Charge transfer with four strictly correlated electrons on 8 sites of a square lattice

A finite lattice model has four electrons, at most one per site. The sites are A (1,0), B (2,0), C (0,1), D (1,1), E (2,1), F (3,1), G (1,2), H (2,2):

    A B
  C D E F
    G H

The Coulomb pair energy 36/r is rounded to w = 36, 25, 18, 16, 12 at squared distances r² = 1, 2, 4, 5, 9. For 0 ≤ x ≤ 0.95 the mean occupations are ρ = A 0.5, B 0.05 + x, C x, D 0.3, E 0.55, F 1 − x, G 1 − x, H 0.6. A plan is a mixture of configurations (lists of occupied sites) with these means, and V(x) is the least mean repulsion of any plan.

The pair energies are
   B  C  D  E  F  G  H
A 36 25 36 25 16 18 16
B    16 25 36 25 16 18
C       36 18 12 25 16
D          36 18 36 25
E             36 25 36
F                16 25
G                   36

Lower bounds. For a potential u on the sites, let c be the least of repulsion minus summed u over the 70 configurations. Averaging over a plan gives V(x) ≥ c + Σ u_i ρ_i(x), a line of slope u_B + u_C − u_F − u_G. Each u below is optimal at the stated x, and a configuration that attains c is in brackets.
1. At x = 0, u = (4, 13, 0, 33, 51, 22, 33, 42) has c = 136 − 110 = 26 (AEFG) and Σuρ = 120.8 − 42x, so V ≥ 146.8 − 42x.
2. At x = 0.95, u = (20, 24, 0, 29, 33, 0, 0, 4) has c = 156 − 77 = 79 (ABCE) and Σuρ = 40.45 + 24x, so V ≥ 119.45 + 24x.
3. Lines 1 and 2 cross at x ≈ 0.41, where u = (4, 4, 0, 29, 29, 0, 20, 20) has c = 136 − 53 = 83 (ACEG) and Σuρ = 58.85 − 16x, so V ≥ 141.85 − 16x.
4. Lines 1 and 3 cross at x ≈ 0.19, where u = (4, 13, 0, 33, 42, 13, 33, 33) has c = 136 − 92 = 44 (AEFG) and Σuρ = 101.45 − 33x, so V ≥ 145.45 − 33x.
5. Lines 2 and 3 cross at x = 0.56, where u = (17, 17, 0, 26, 26, 0, 13, 13) has c = 127 − 47 = 80 (ABCH) and Σuρ = 52.25 + 4x, so V ≥ 132.25 + 4x.
6. Lines 3 and 4 cross at x ≈ 0.21, where u = (4, 4, 0, 33, 33, 4, 24, 24) has c = 136 − 65 = 71 (ADFH) and Σuρ = 72.65 − 24x, so V ≥ 143.65 − 24x.
7. Lines 3 and 5 cross at x = 0.48, where u = (13, 13, 0, 26, 26, 0, 17, 17) has c = 140 − 60 = 80 (ABGH) and Σuρ = 56.45 − 4x, so V ≥ 136.45 − 4x.
8. Lines 2 and 5 cross at x = 0.64, where u = (20, 20, 0, 29, 29, 0, 4, 4) has c = 127 − 44 = 83 (ABCH) and Σuρ = 42.05 + 16x, so V ≥ 125.05 + 16x.

Upper bounds. At both ends, and wherever the highest line changes, a plan attains it:
x = 0: 0.4 AEFG + 0.3 DFGH + 0.15 EFGH + 0.1 AFGH + 0.05 BFGH costs 0.4·136 + 0.3·156 + 0.15·174 + 0.1·127 + 0.05·136 = 146.8.
Lines 1 and 4, x = 1.35/9 = 0.15: 0.25 AEFG + 0.15 AEGH + 0.15 BDFH + 0.15 CEFG + 0.15 DFGH + 0.1 AFGH + 0.05 BFGH costs 0.25·136 + 0.15·156 + 0.15·136 + 0.15·132 + 0.15·156 + 0.1·127 + 0.05·136 = 140.5.
Lines 4 and 6, x = 1.8/9 = 0.2: 0.2 AEFG + 0.2 BDFH + 0.2 CEFG + 0.15 AEGH + 0.15 AFGH + 0.05 BDGH + 0.05 DFGH costs 0.2·136 + 0.2·136 + 0.2·132 + 0.15·156 + 0.15·127 + 0.05·156 + 0.05·156 = 138.85.
Lines 6 and 3, x = 1.8/8 = 0.225: 0.225 CEFG + 0.2 BDFH + 0.175 AEFG + 0.15 AEGH + 0.15 AFGH + 0.075 BDGH + 0.025 ADFH costs 0.225·132 + 0.2·136 + 0.175·136 + 0.15·156 + 0.15·127 + 0.075·156 + 0.025·136 = 138.25.
Lines 3 and 7, x = 5.4/12 = 0.45: 0.3 BCEG + 0.2 BDFH + 0.15 ACEH + 0.15 AFGH + 0.1 ADFH + 0.1 AEFG costs 0.3·136 + 0.2·136 + 0.15·136 + 0.15·127 + 0.1·136 + 0.1·136 = 134.65.
Lines 7 and 5, x = 4.2/8 = 0.525: 0.3 BCEG + 0.2 BDFH + 0.15 ACEH + 0.1 ADFH + 0.1 AEFG + 0.075 ABGH + 0.075 ACFH costs 0.3·136 + 0.2·136 + 0.15·136 + 0.1·136 + 0.1·136 + 0.075·140 + 0.075·110 = 134.35.
Lines 5 and 8, x = 7.2/12 = 0.6: 0.3 BCEG + 0.2 BDFH + 0.15 ABCH + 0.15 ACEH + 0.1 ADFH + 0.1 AEFG costs 0.3·136 + 0.2·136 + 0.15·127 + 0.15·136 + 0.1·136 + 0.1·136 = 134.65.
Lines 8 and 2, x = 5.6/8 = 0.7: 0.25 ACEH + 0.2 BCEG + 0.2 BDFH + 0.15 ABCH + 0.1 ABEG + 0.1 BCDF costs 0.25·136 + 0.2·136 + 0.2·136 + 0.15·127 + 0.1·156 + 0.1·132 = 136.25.
x = 0.95: 0.35 ABCE + 0.25 BCDH + 0.15 ABCH + 0.15 BCEH + 0.05 BCEG + 0.05 BDFH costs 0.35·156 + 0.25·136 + 0.15·127 + 0.15·140 + 0.05·136 + 0.05·136 = 142.25.
Mixing neighbouring plans attains it in between, so V is exact throughout. Its greatest sag below its end-to-end chord is 9.99, and relative to that the largest gap was 58% with 2 lines, 16% with 3 or 4 and 4.8% with 5 to 7.

At a kink two potentials are optimal, so their difference stops a combination of counts n from fluctuating:
x | slope | in every optimal plan
0.15 | −42 → −33 | n(EFH) = 2
0.2 | −33 → −24 | n(ACD) = 1
0.225 | −24 → −16 | n(ABC) = 1
0.45 | −16 → −4 | 4n(AB) + n(CF) = 5
0.525 | −4 → 4 | n(AB) − n(GH) = 0
0.6 | 4 → 16 | 4n(GH) + n(CF) = 5
0.7 | 16 → 24 | n(BE) − n(G) = 1
For any bias b between −16 and −4, V(x) − bx is least at x = 0.45.